What does it cost to align the spins of W⁴⁰⁺?

W⁴⁰⁺ (selenium-like tungsten) has 34 electrons and a fixed nucleus, with H = Σᵢ(−½∇ᵢ² − 74/rᵢ) + W (continuum, nonrelativistic, atomic units), where W sums 1/rᵢⱼ over 561 pairs. Bound the lowest energy E(S) at total spin S = 0, 3, 5, 8, 10, 12, 13, 16 and 17, and compare it with the ground state's, E₀.

Bounds, including those on the percentage cost of full polarization, are rounded outwards (lower ones down, upper ones up). Gaps and percentages come from the printed numbers.

The Hartree–Fock determinant [Ar] 3d¹⁰ 4s² 4p⁴ ³P gives E₀ ≤ −14284. A multiplet of spin S or more has a component with 17 + S electrons up and 17 − S down, which fill levels separately. Without W, shell n holds n² of each at −2738/n²:

S | up, by shell | down, by shell | Σ 1/(2n²) | E(S) ≥
0 | 1 + 4 + 9 + 3 | 1 + 4 + 9 + 3 | 51/16 | −17455
3 | 1 + 4 + 9 + 6 | 1 + 4 + 9 | 51/16 | −17455
5 | 1 + 4 + 9 + 8 | 1 + 4 + 7 | 113/36 | −17189
8 | 1 + 4 + 9 + 11 | 1 + 4 + 4 | 883/288 | −16790
10 | 1 + 4 + 9 + 13 | 1 + 4 + 2 | 869/288 | −16524
12 | 1 + 4 + 9 + 15 | 1 + 4 | 95/32 | −16257
13 | 1 + 4 + 9 + 16 | 1 + 3 | 23/8 | −15744
16 | 1 + 4 + 9 + 16 + 3 | 1 | 64/25 | −14019
17 | 1 + 4 + 9 + 16 + 4 | 0 | 52/25 | −11391

This already excludes S ≥ 16 for the ground state. Smearing the 34 electrons to Gaussians of width s lowers their repulsion, and their difference from a screening charge (charges q shaped like exp(−r²/a²)) has a positive Coulomb energy. Dropping that square gives Onsager's inequality W ≥ Σᵢu(rᵢ) − D, with u(r) = maxₛ[Σq erf(r/√(a² + s²))/r − 1/(√(2π)s)] and D = ΣΣqq′/√(π(a² + a′²)). That leaves independent electrons, whose lowest levels we add up. In −½∇² − 74/r + u with no condition on the spin, (q, a) = (1.6, 0.019), (5.8, 0.055), (17.4, 0.15), (9.2, 0.35) gives D ≤ 2991.65 and, per electron, the lower bounds 1s² −2435.98, 2s² −462.38, 2p⁶ −447.81, 3s² −157.04, 3p⁶ −150.22, 3d¹⁰ −137.40, 4s² −75.12, 4p⁴ −72.10, so E₀ ≥ −11511.62 − 2991.65 ≥ −14504.

Refitting the screening for each S, and taking a determinant of that spin, brackets each excitation energy:

S | determinant | E(S) ≤ | E(S) ≥ | E(S) − E₀
0 | [Ar] 3d¹⁰ 4s² 4p⁴ | −14284 | −14504 | 0 to 220
3 | [Ar] 3d¹⁰ 4s 4p³ 4d² | −14272 | −14490 | 0 to 232
5 | [Ar] 3d⁸ 4s 4p³ 4d⁴ | −14135 | −14346 | 0 to 369
8 | [Ar] 3d⁵ 4s 4p³ 4d⁵ 4f² | −13911 | −14109 | 175 to 593
10 | [Ne] 3s² 3p⁴ 3d⁵ 4s 4p³ 4d⁵ 4f⁴ | −13729 | −13919 | 365 to 775
12 | [Ne] 3s 3p³ 3d⁵ 4s 4p³ 4d⁵ 4f⁶ | −13541 | −13720 | 564 to 963
13 | 1s² 2s² 2p⁵ 3s 3p³ 3d⁵ 4s 4p³ 4d⁵ 4f⁷ | −13144 | −13313 | 971 to 1360
16 | 1s² 2s 2p³ 3s 3p³ 3d⁵ 4s 4p³ 4d⁵ 4f⁷ 5s 5p² | −11840 | −11972 | 2312 to 2664
17 | 1s 2s 2p³ 3s 3p³ 3d⁵ 4s 4p³ 4d⁵ 4f⁷ 5s 5p³ | −9389 | −9493 | 4791 to 5115

Here are the certificates for four of these rows. For S = 5, (q, a) = (1.7, 0.02), (6.1, 0.056), (15, 0.15), (11.1, 0.34) and D ≤ 2887.28 (the unrounded sum of self-energies near 57.6, 265, 598, 145 and cross terms near 197, 190, 62.5, 645, 222, 506). For S = 8, (q, a) = (1.7, 0.02), (5.8, 0.056), (12, 0.14), (14.5, 0.34) and D ≤ 2716.09 (the unrounded sum of self-energies near 57.6, 240, 410, 247 and cross terms near 187, 163, 81.7, 521, 275, 534). For S = 13, (q, a) = (1.7, 0.02), (4.9, 0.057), (8.9, 0.13), (18.5, 0.33) and D ≤ 2451.19 (the unrounded sum of self-energies near 57.6, 168, 243, 414 and cross terms near 156, 130, 107, 347, 305, 524). For S = 17, (q, a) = (1.9, 0.033), (6, 0.094), (16.1, 0.24), (10, 0.49) and D ≤ 1915.53 (the unrounded sum of self-energies near 43.6, 153, 431, 81.4 and cross terms near 129, 142, 43.7, 423, 136, 333). Lower bounds on the filled levels:

subshell | S = 5 | S = 8 | S = 13 | S = 17
1s | 1↑ 1↓ −2440.42 | 1↑ 1↓ −2450.78 | 1↑ 1↓ −2472.93 | 1↑ −2540.00
2s | 1↑ 1↓ −466.94 | 1↑ 1↓ −474.91 | 1↑ 1↓ −488.97 | 1↑ −521.55
2p | 3↑ 3↓ −452.36 | 3↑ 3↓ −460.83 | 3↑ 2↓ −476.47 | 3↑ −514.07
3s | 1↑ 1↓ −159.67 | 1↑ 1↓ −163.87 | 1↑ −169.83 | 1↑ −182.89
3p | 3↑ 3↓ −153.02 | 3↑ 3↓ −157.51 | 3↑ −164.06 | 3↑ −178.53
3d | 5↑ 3↓ −140.73 | 5↑ −145.92 | 5↑ −153.62 | 5↑ −169.95
4s | 1↑ −76.06 | 1↑ −77.38 | 1↑ −79.26 | 1↑ −84.53
4p | 3↑ −73.08 | 3↑ −74.48 | 3↑ −76.50 | 3↑ −82.17
4d | 4↑ −67.77 | 5↑ −69.34 | 5↑ −71.58 | 5↑ −77.60
4f | empty | 2↑ −63.17 | 7↑ −65.44 | 7↑ −71.22
5s | empty | empty | empty | 1↑ −47.89
5p | empty | empty | empty | 3↑ −46.65

So E(5) ≥ −11458.56 − 2887.28 ≥ −14346, E(8) ≥ −11392.62 − 2716.09 ≥ −14109, E(13) ≥ −10861.00 − 2451.19 ≥ −13313 and E(17) ≥ −7577.41 − 1915.53 ≥ −9493. As −14109 > −14284, every ground state of W⁴⁰⁺ has S ≤ 7. S = 5 is not excluded: its determinant is 149 above the best one, but its gap is 211. Between neighbouring rows the bounds prove E(5) < E(8), E(10) < E(12), E(12) < E(13), E(13) < E(16) and E(16) < E(17).

Each gap, split by evaluating the steps in the determinant, against its exchange energy X (uncertified):

S | gap | smearing loss | dropped square | the rest | X | gap/X
0 | 220 | 97 | 121 | 2 | 234 | 0.94
3 | 218 | 96 | 120 | 2 | 236 | 0.92
5 | 211 | 92 | 116 | 3 | 231 | 0.91
8 | 198 | 87 | 110 | 1 | 226 | 0.88
10 | 190 | 82 | 105 | 3 | 225 | 0.84
12 | 179 | 77 | 100 | 2 | 227 | 0.79
13 | 169 | 72 | 94 | 3 | 221 | 0.76
16 | 132 | 55 | 75 | 2 | 205 | 0.64
17 | 104 | 39 | 64 | 1 | 187 | 0.56

From S = 0 to 17 the antiparallel pairs, which no Fermi hole keeps apart, go from 289 to 0, and the smearing loss from 41% to 21% of X. Full polarization costs between 33.5% and 35.3% of the total binding energy.